Bosons with frustrated hopping on the kagome lattice at filling 1/3

Each site of the infinite kagome lattice (corner-sharing triangles) holds any number of bosons, n = b†b. A site has 4 neighbours.
H = Σ_⟨ij⟩ K_ij + Σ u_i, with K_ij = b_i†b_j + h.c. and u = 20n(n − 1).
Bound e, the lowest energy per site at mean density ⟨n⟩ = 1/3.

Bounds and percentage ranges are rounded outwards (lower ends down, upper ends up). Gaps and other percentages come from the printed numbers.

Anderson's bound writes H as a sum of overlapping cluster Hamiltonians h, each at least its lowest level. A chemical potential handles the density: replacing u by v = u + 4n shifts e by 4/3. Each h conserves N = Σ n, so small N can be diagonalized (levels at or near the minimum are rounded down, to certified floors). For the tail of large N, h is bounded by a sum of one-site floors, since ±K_ij ≤ n_i + n_j.
A bond has h = K₁₂ + ¼(v₁ + v₂). On |0, 2⟩, |1, 1⟩, |2, 0⟩ it is [12, √2, 0; √2, 2, √2; 0, √2, 12]. For N = 0…2 the lowest levels are 0, −0.0001, 1.615. For whole n the floor is 5n² − 5n ≥ 0 on each end, so h ≥ 0 for all N. So e ≥ −4/3 + 2 × (−0.0001) ≥ −1.334.

For the star of bonds around a site, let h be 0.51u + 1.19n at the centre, plus the mean of 0.49u + 1.06n + 2K over its 4 neighbours. For N = 0…5 the lowest levels are 0, −0.3743, −0.375, −0.159, 0.284, 1.687. For whole n the floor is 10.2n² − 11.01n ≥ 5n − 5.81 on the centre and 2.45n² − 2.685n ≥ 5n − 5.57 on each of 4 tips, so h ≥ 5N − 28.09, which is at least 1.91 from N = 6 on. The stars add up to H with u replaced by u + 2.25n, so e ≥ −0.75 − 0.375 ≥ −1.125.

Trial states bound e from above. The best Gutzwiller product of one-site states that was found has probabilities P(0), P(1), … ≈ 0.667, 0.333, <0.001, … with |⟨b⟩| = 0.49; its phases are optimized over a 3-site cell. From its unrounded amplitudes, on-site energy 0.01419 and hopping −0.47316 give e ≤ −0.458. Products of clusters of 2 sites, holding 1/4 of the bonds, give −0.468. Those of 3 sites, holding 1/2 of the bonds, give −0.477.

In the table, a cluster's bonds first have equal weights within a class, each with its share of its ends. Then each u, n and bond gets its own weight. The chemical potential is optimized for every entry. Sectors up to the listed N are certified one by one. A double star is a bond and every bond that touches it. A star's rim is the bonds among its tips. 'With all neighbours' adds every adjacent site, and all bonds among them. Gaps from the reweighted bounds to −0.477 are relative to T = 0.491, the size of the hopping energy in the cluster product.
clusters | sites | N ≤ | states in the largest sector | e ≥ (equal) | e ≥ (reweighted) | gap | seconds
bonds | 2 | 24 | 25 | −1.334 | −1.334 | 175% | 0.08
pairs of adjacent bonds | 3 | 4 | 15 | −1.334 | −1.334 | 175% | 0.03
triangles | 3 | 4 | 15 | −0.667 | −0.667 | 39% | 0.03
stars | 5 | 6 | 210 | −1.126 | −1.125 | 132% | 0.2
stars with their rims | 5 | 6 | 210 | −0.667 | −0.602 | 25% | 0.2
double stars | 7 | 8 | 3003 | −0.945 | −0.643 | 34% | 13
bonds with all neighbours | 7 | 8 | 3003 | −0.629 | −0.589 | 23% | 11

Once averaged over the lattice's symmetries, a state has the same ⟨n⟩, ⟨u⟩ and ⟨K⟩ throughout each class, and reweighting exploits that. The optimum of the equally weighted bonds with all neighbours has these uncertified averages:
part | averages | its best share of the class's u or K
α: 2 sites of degree 4 | ⟨n⟩ = 0.17, ⟨u⟩ = 0.000 | 0.51
β: 1 site of degree 2 | ⟨n⟩ = 0.59, ⟨u⟩ = 0.000 | 0.17
γ: 4 sites of degree 2 | ⟨n⟩ = 0.43, ⟨u⟩ = 0.007 | 0.32
1 bond α–α | ⟨K⟩ = 0.12 | 0.20
2 bonds α–β | ⟨K⟩ = −0.51 | 0.32
4 bonds α–γ | ⟨K⟩ = −0.09 | 0.35
2 bonds γ–γ | ⟨K⟩ = −0.79 | 0.13
After reweighting, ⟨u⟩ = 0.007 on sites and ⟨K⟩ = −0.30 on bonds. Leaving the weights of n, of u or of the bonds unoptimized gives −0.598, −0.589 or −0.610. With all weights free, also making equivalent sites agree on every P(n) up to n = 4 adds nothing visible. At the reweighted optimum (−0.589) the 7-site cluster has N = 2 and 3 with weights 0.67 and 0.33, and P(n) ≈ 0.667, 0.333, <0.001, … on a site of degree 4, against 0.667, 0.333, <0.001, … in the cluster product. Thus −0.589 ≤ e ≤ −0.477, and the Gutzwiller bound is too high by 3.8% to 27% of T.

With the hopping scaled by s, using reweighted bonds with all neighbours:
s | e ≥ | Gutzwiller e ≤ | its largest |⟨b⟩|
1/4 | −0.146 | −0.112 | 0.48
1/2 | −0.293 | −0.225 | 0.48
3/4 | −0.440 | −0.341 | 0.48
5/4 | −0.738 | −0.578 | 0.49
3/2 | −0.888 | −0.698 | 0.49
2 | −1.191 (limited by the tail) | −0.945 | 0.50
As e is concave in s, the true hopping energy at s = 1 is at least (−1.191 + 0.477)/1 = −0.714 and at most (−0.477 + 0.146)/0.75 < −0.441.